Inner projections for two particles in a two-dimensional trap, with dipolar repulsion

Two particles in ℝ² have H = ½(p₁² + p₂² + r₁² + r₂²) + V in oscillator units, with V = 30/r³ at distance r. E is the second level with relative angular momentum 4 (as for bosons) and an unexcited centre of mass.

Bounds are rounded outwards (lower ones down, upper ones up). Gaps come from the printed numbers.

Write the state as f(r) times the free r⁴ exp(−r²/4). On f, H = 6 + K + V, and means ⟨…⟩ have the weight r⁹ exp(−r²/2). Here Krᵏ = k rᵏ − k(k + 8) rᵏ⁻², so Kr = −9/r + r and Kr² = −20 + 2r². Its levels are 0, 2, 4, 6, … ⟨Krᵏ⟩ = 0 and ⟨r⟩ = μ = (315/128)√(π/2) ≈ 3.084328 give ⟨r⁻¹⟩ = (1/9)μ, ⟨r²⟩ = 10, ⟨r³⟩ = 11μ, ⟨r⁴⟩ = 120, ⟨r⁵⟩ = 143μ, ⟨r⁶⟩ = 1680 and ⟨r⁷⟩ = 2145μ.

Schwarz's inequality gives V ≥ |g⟩⟨g|/⟨g²/V⟩ for any g. Choosing g = (K − ε)f makes this weaker repulsion solvable: it lifts as many of K's levels above ε as the quadratic form G = ⟨fg⟩ + ⟨g²/V⟩ has negative directions. Try f = 1 − (1/10)r², with Kf = 2 − (1/5)r² and 1/V = r³/30:
⟨f²⟩ = ⟨1 − (1/5)r² + (1/100)r⁴⟩ = 1 − 2 + 6/5 = 1/5
⟨r³f²⟩ = ⟨r³ − (1/5)r⁵ + (1/100)r⁷⟩ = 11μ − (143/5)μ + (429/20)μ = (77/20)μ.
So G ≈ 0.39582(ε − 2)² − 0.20000(ε − 2), negative from 2.000 to 2.505. Hence E − 6 ≥ 2.505.

At ε = 3.07, one of two levels must be lifted:
f = 1 − 1.134r + 0.2406r²
g = 10.206/r − 7.882 + 2.34738r − 0.257442r²
⟨fg⟩ ≈ −0.10007
⟨g²/V⟩ ≈ 0.099631.
G ≈ −0.000439 < 0, so E − 6 ≥ 3.07. Bazley's projection on 2, 3, 4, 8 and 16 of K's eigenfunctions gives 2.808, 3.124, 3.168, 3.179361 and 3.1794013.

Building f from the first n of 1, r, r², …, with Rayleigh–Ritz in the same, encloses E − 6. Gaps are relative to V's shift of this level, about 1.18.
n | lower | upper | gap | time
3 | 3.07 | 3.24 | 14% | 10 ms
4 | 3.17909 | 3.17961 | 0.044% | 10 ms
6 | 3.179382 | 3.179415 | 0.0028% | 20 ms
8 | 3.17940844 | 3.17940894 | 4.2×10⁻⁵% | 30 ms
12 | 3.179408759 | 3.179408810 | 4.3×10⁻⁶% | 60 ms
So 9.179408759 ≤ E ≤ 9.179408810.